The mixture A₅B₃C in a two-dimensional trap, with Gaussian forces

Five bosons A of mass 1, three bosons B of mass 3 and one particle C of mass 1 move in ℝ², each with p²/2m + ½mx² (ħ = ω = 1). A pair at distance r has V = 0.4 exp(−r²/2.25) for AA, V = −0.6 exp(−r²/2.25) for AB, V = −0.4 exp(−r²/2.25) for AC, V = 0 for BB and V = −0.4 exp(−r²/2.25) for BC. E is the ground-state energy.

Bounds, including those on the pairs' levels, are rounded outwards (lower ones down, upper ones up); a tiny safety margin can shift even round values. The gap and percentages come from the printed numbers.

The total mass is 5 + 9 + 1 = 15. Post's identity makes H − 1 a sum of pair terms ½wp² + ½kr² + V, with k = mm′/15 and w = (m + m′)²/(15mm′). Bazley's projection certifies their levels.
pair | number | k | w | √(wk) | first order | level ≥
AA | 10 | 1/15 | 4/15 | 0.1333 | 0.1333 + 0.2118 | 0.2972
AB | 15 | 1/5 | 16/45 | 0.2667 | 0.2667 − 0.3767 | −0.1422
AC | 5 | 1/15 | 4/15 | 0.1333 | 0.1333 − 0.2118 | −0.1119
BB | 3 | 3/5 | 4/15 | 0.4000 | 0.4000 + 0 | 0.3999
BC | 3 | 1/5 | 16/45 | 0.2667 | 0.2667 − 0.2512 | 0.0002
So E ≥ 1 + 10 × 0.2972 − 15 × 0.1422 − 5 × 0.1119 + 3 × 0.3999 + 3 × 0.0002 = 2.4798.

The internal kinetic energy of A₅ and B₃ can be reshared, since any normalized mix of pᵢ − P/N, pⱼ − P′/N′ and two species' relative momentum is conjugate to r, with P and P′ their total momenta. A share s from N bosons of total mass M gives like pairs w = 4s/M, and n unlike pairs √w = Σ√(s(N − 1)²/Mn) + √((M + M′)²/15MM′n). A gives 0.09 (was 1/3) to AA, 0.79 (was 3/5) to AB and 0.12 (was 1/15) to AC; B gives 0.51 (was 1/3) to AB, 0.41 (was 3/5) to BB and 0.08 (was 1/15) to BC (0.56 s to optimize).
pair | w, rounded down | √(wk) | first order | level ≥
AA | 0.09 × 4/5 ≥ 0.072000 | 0.06928 | 0.0693 + 0.2736 | 0.2565
AB | [√(0.79 × 16/75) + √(0.51 × 4/135) + √(196/10125)]² ≥ 0.45237 | 0.3008 | 0.3008 − 0.3596 | −0.0903
AC | [√(0.12 × 16/25) + √(12/125)]² ≥ 0.34453 | 0.1516 | 0.1516 − 0.1990 | −0.0791
BB | 0.41 × 4/9 ≥ 0.18222 | 0.33065 | 0.3307 + 0 | 0.3306
BC | [√(0.08 × 4/27) + √(20/81)]² ≥ 0.36695 | 0.2709 | 0.2709 − 0.2497 | 0.0060
Now E ≥ 1 + 10 × 0.2565 − 15 × 0.0903 − 5 × 0.0791 + 3 × 0.3306 + 3 × 0.0060 = 2.8248.

From above take exp(−½Σar²), with a = 0.026 for AA, 0.3 for AB, 0.12 for AC, 0.62 for BB and 0.28 for BC. A pair has ⟨r²⟩ = R and ⟨exp(−r²/2.25)⟩ = (1 + R/2.25)^(−1), where R is its resistance in a network of conductances a. Modes within A have stiffness 5 × 0.026 + 3 × 0.3 + 1 × 0.12 = 1.15 and within B have stiffness 5 × 0.3 + 3 × 0.62 + 1 × 0.28 = 3.64. Energies are rounded up.
pair | R | (1/2)a(1/m + 1/m′) | (1/2)kR | ⟨V⟩ | all such pairs
AA | 2/1.15 ≈ 1.739 | 0.0260 | 0.0580 | 0.2257 | 3.0970
AB | (4/5)/1.15 + (2/3)/3.64 + 1/4.850 ≈ 1.085 | 0.2000 | 0.1085 | −0.4047 | −1.4430
AC | (4/5)/1.15 + 1/1.308 ≈ 1.460 | 0.1200 | 0.0487 | −0.2425 | −0.3690
BB | 2/3.64 ≈ 0.5495 | 0.2067 | 0.1649 | 0 | 1.1148
BC | (2/3)/3.64 + 1/1.3694 ≈ 0.9134 | 0.1867 | 0.0914 | −0.2845 | −0.0192
With the centre of mass, E ≤ 3.3806.

So 2.8248 ≤ E ≤ 3.3806. The gap 0.5558 is 5.3% of the trial state's Σ|⟨V⟩| = 10.4, and resharing closed 38% of Post's. Gaussians of the unrounded widths overshoot the reshared levels by totals of 0.4790 for AA, 0.0385 for AB, 0.0163 for AC, 0.0004 for BB and 0.0053 for BC, leaving 0.0163 for the trial state's extra kinetic energy and rounding. Attraction wins, as E is below the free 9. Without the trap this state has internal energy −0.839 or less, so some of the atoms bind by themselves.

Changing only AB gives:
V for AB | A's share to AB | Post | reshared | upper
0.6 exp(−r²/2.25) | 0.38 | 13.534 | 13.812 | 14.204
−0.3 exp(−r²/2.25) | 0.74 | 5.653 | 5.885 | 6.333
−1.2 exp(−r²/2.25) | 0.855 | −4.295 | −3.643 | −2.909